Several small T2′ blocks in place of one large one: the germyl radical with the three bonds at Ge each 40° out of plane, in 6-31G

The germyl radical (GeH₃, SMILES [GeH3]), with the three bonds at Ge each 40° out of plane. Its nuclei are fixed at these points, in Å:
Ge 0 −0.085 0
H2 0.59 0.906 −1.022
H3 −1.18 0.906 0
H4 0.59 0.906 1.022
We keep 7 electrons in 19 localized ROHF/6-31G orbitals of the doublet, and freeze 28 core electrons. Filled in Hartree–Fock: 1 = σ(Ge–H2), 2 = σ(Ge–H3), 3 = σ(Ge–H4). Half filled: 4 = sp(Ge). Empty: 5 = σ*(Ge–H2), 6 = σ*(Ge–H3), 7 = σ*(Ge–H4). Outer (empty, and beyond the valence shells): 8–16 = s, px, py, pz, dxy, dyz, dz², dxz, dx²−y² on Ge; 17 = s on H2; 18 = s on H3; 19 = s on H4.

H is the Hamiltonian in these orbitals, defined by its integrals rounded to doubles, and E₀ is its lowest doublet energy, in this finite basis and not the continuum. Energies are in millihartree, measured from the Hartree–Fock energy, rounded to −2076.65429 hartree. Hartree–Fock means the solution that our iterations reach, which need not be the lowest. Bounds are proved, rounding errors included, and other numbers are only computed. The bounds are rounded outwards, and the windows between them come from the printed numbers. A solve can stop short of its optimum, usually by under 0.1 millihartree, so two solves of the same program can differ slightly.

A lower bound L comes from a semidefinite program that writes H − L as a sum of squares, plus terms that vanish at this electron number and spin. The P, Q and G conditions supply the squares O†O in which O is a sum of terms a_p a_q (P), of terms a†_p a†_q (Q), or of terms a†_p a_q and a constant (G). The T2′ condition supplies (C + u)†(C + u) + (C + v)(C + v)†, whose three-body parts cancel. Here C is a sum of cubic terms a†_p a_q a_r, and u and v are sums of single annihilators. We take the state with S_z = S, and use the terms of T2′ that change S_z by ½. The dual program minimizes the energy over one- and two-electron density matrices that give the vanishing terms a zero mean and no allowed square a negative one. No real state need have these relaxed density matrices. A square's mean is a quadratic form in its coefficients, so each condition says that this form's matrix has no negative eigenvalue. To write it, we normal-order the terms with respect to Hartree–Fock, and count distinct products of spin-orbital operators as orthonormal.

An upper bound comes from a trial state, for which we try two or more choices of orbitals and starting point, suggested by a rough solve with T2′, and keep the most promising. Apart from the bound, we compute the state's second-order perturbation correction, from a random sample of its terms if there are too many to sum.

A selected-CI trial state of about 500,000 determinants in localized orbitals gives E₀ ≤ −75.81, and second-order perturbation theory would lower its energy by less than 0.01. P, Q and G give E₀ ≥ −88.28, so the window between the bounds is 12.47 wide.

The whole T2′ matrix has rows for 19³ = 6859 index triples pqr. It gives E₀ ≥ −76.09, a window of 0.28. Diagonalizing a matrix costs the cube of its size, so it can be cheaper to impose positivity on several smaller blocks of it, which may overlap. Each C then holds the triples of one block, with u and v ranging over all orbitals. We count the cost as the sum of the cubes of the blocks' sizes, relative to 6859³. Some blocks are built from these groups of orbitals. A group's change in occupation is the sum of |occupation − Hartree–Fock occupation| over its orbitals.
group | orbitals | change in occupation in the trial state
Ge–H bonds | 1–3, 5–7 | 0.227
sp(Ge) | 4 | 0.004
outer(Ge) | 8–16 | 0.013
outer(H2) | 17 | 0.003
outer(H3) | 18 | 0.003
outer(H4) | 19 | 0.003

We first compare some ways to form the blocks. For each block we give its number of triples, and its lowest eigenvalue at the relaxed density matrices of P, Q and G. Eigenvalues are in thousandths. A negative eigenvalue is a violation, and any above −0.05 is shown as 0. In a pattern such as o†oe, the letters say whether p, q and r are occupied (o) or empty (e) in Hartree–Fock, with q and r in either order, and ∗ is any orbital.

(a) One block for each group, holding the triples with p in that group.
Ge–H bonds: 2166, −19.7; sp(Ge): 361, −5.8; outer(Ge): 3249, −0.2; outer(H2): 361, 0; outer(H3): 361, 0; outer(H4): 361, 0.
The cost is 0.14, and E₀ ≥ −79.87, a window of 4.06.

(b) One block for each group, holding the triples with q or r in that group.
Ge–H bonds: 3648, −21.2; sp(Ge): 703, −6.0; outer(Ge): 4959, −1.0; outer(H2): 703, −0.2; outer(H3): 703, −0.2; outer(H4): 703, −0.2.
The cost is 0.53, and E₀ ≥ −76.76, a window of 0.95.

(c) One block for each group, holding the triples with any index in that group.
Ge–H bonds: 4662, −22.0; sp(Ge): 1027, −7.3; outer(Ge): 5859, −2.0; outer(H2): 1027, −1.3; outer(H3): 1027, −1.3; outer(H4): 1027, −1.3.
The cost is 0.95, and E₀ ≥ −76.33, a window of 0.52.

(d) One block for each group, holding the triples with p and at least one of q and r in that group.
Ge–H bonds: 1152, −17.8; sp(Ge): 37, 0; outer(Ge): 2349, 0; outer(H2): 37, 0; outer(H3): 37, 0; outer(H4): 37, 0.
The cost is 0.045, and E₀ ≥ −81.81, a window of 6.00.

(e) One block for each group, holding the triples with both q and r in that group.
Ge–H bonds: 684, −18.6; sp(Ge): 19, 0; outer(Ge): 1539, 0; outer(H2): 19, 0; outer(H3): 19, 0; outer(H4): 19, 0.
The cost is 0.012, and E₀ ≥ −83.25, a window of 7.44.

(f) One block for each group, holding the triples with one of q and r in that group and the other occupied.
Ge–H bonds: 741, −14.1; sp(Ge): 133, −2.8; outer(Ge): 1368, 0; outer(H2): 152, 0; outer(H3): 152, 0; outer(H4): 152, 0.
The cost is 0.0092, and E₀ ≥ −79.28, a window of 3.47.

(g) One block for each pattern of occupied and empty orbitals.
o†oo: 64, −1.8; o†oe: 480, −3.7; o†ee: 900, −3.7; e†oo: 240, −6.3; e†oe: 1800, −4.4; e†ee: 3375, −1.2.
The cost is 0.14, and E₀ ≥ −84.58, a window of 8.77.

Of those with at least four blocks and a cost under 0.2, (f) is the best, so we start from it and merge blocks. Each round tries several pairs, and keeps the merger that gains most. The tables give the merged block's lowest and fifth-lowest eigenvalues, at the relaxed density matrices before the merger. A round's candidates are the mergers that keep the cost under 0.8. If there are more than ten, we find the five lowest eigenvalues for each, and try the seven with the lowest sum and three others at random. We stop once we have 96% of the whole matrix's gain, or when a round has fewer than two candidates.

Round 1, with the blocks B1 = Ge–H bonds, B2 = sp(Ge), B3 = outer(Ge), B4 = outer(H2), B5 = outer(H3) and B6 = outer(H4). We try 10 of the 15 candidates.
merger | triples | lowest eigenvalue | fifth
B1+B2 | 760 | −0.8 | −0.8
B1+B3 | 2109 | −1.5 | −0.8
B1+B4 | 893 | −0.5 | −0.3
B1+B5 | 893 | −0.5 | −0.3
B1+B6 | 893 | −0.5 | −0.3
B2+B3 | 1501 | −0.2 | 0
B2+B4 | 285 | 0 | 0
B2+B5 | 285 | 0 | 0
B3+B4 | 1520 | 0 | 0
B4+B5 | 304 | 0 | 0
Gains (here and below, from the unrounded bounds), largest first: B1+B3 1.2, B1+B5 0.26, B1+B6 0.26, B1+B4 0.25, B1+B2 0.19, B2+B3 0.00, B2+B4 0.00, B2+B5 0.00, B3+B4 0.00, B4+B5 0.00.
With B1+B3 the cost is 0.029, and E₀ ≥ −78.09, a window of 2.28.

Round 2, with the blocks B1 = Ge–H bonds + outer(Ge), B2 = sp(Ge), B3 = outer(H2), B4 = outer(H3) and B5 = outer(H4).
merger | triples | lowest eigenvalue | fifth
B1+B2 | 2128 | −0.7 | −0.3
B1+B3 | 2261 | −0.4 | −0.1
B1+B4 | 2261 | −0.4 | −0.1
B1+B5 | 2261 | −0.4 | −0.1
B2+B3 | 285 | 0 | 0
B2+B4 | 285 | 0 | 0
B2+B5 | 285 | 0 | 0
B3+B4 | 304 | 0 | 0
B3+B5 | 304 | 0 | 0
B4+B5 | 304 | 0 | 0
Gains, largest first: B1+B4 0.28, B1+B3 0.27, B1+B5 0.27, B1+B2 0.17, B2+B3 0.00, B2+B4 0.00, B2+B5 0.00, B3+B4 0.00, B3+B5 0.00, B4+B5 0.00.
With B1+B4 the cost is 0.036, and E₀ ≥ −77.81, a window of 2.00.

Round 3, with the blocks B1 = Ge–H bonds + outer(Ge) + outer(H3), B2 = sp(Ge), B3 = outer(H2) and B4 = outer(H4).
merger | triples | lowest eigenvalue | fifth
B1+B2 | 2280 | −0.8 | −0.2
B1+B3 | 2413 | −0.3 | −0.1
B1+B4 | 2413 | −0.3 | −0.1
B2+B3 | 285 | 0 | 0
B2+B4 | 285 | 0 | 0
B3+B4 | 304 | 0 | 0
Gains, largest first: B1+B4 0.31, B1+B3 0.31, B1+B2 0.15, B2+B3 0.00, B2+B4 0.00, B3+B4 0.00.
With B1+B4 the cost is 0.044, and E₀ ≥ −77.51, a window of 1.70.

Round 4, with the blocks B1 = Ge–H bonds + outer(Ge) + outer(H3) + outer(H4), B2 = sp(Ge) and B3 = outer(H2).
merger | triples | lowest eigenvalue | fifth
B1+B2 | 2432 | −0.7 | −0.1
B1+B3 | 2565 | −0.2 | −0.1
B2+B3 | 285 | 0 | 0
Gains, largest first: B1+B2 0.13, B1+B3 0.11, B2+B3 0.00.
With B1+B2 the cost is 0.045, and E₀ ≥ −77.37, a window of 1.56.

Leaving aside the mergers that we didn't keep, the choices that nothing as cheap beats are, in order of cost, (f), round 1, round 2, round 3, round 4, (b), (c) and the whole matrix, whose cost is 1.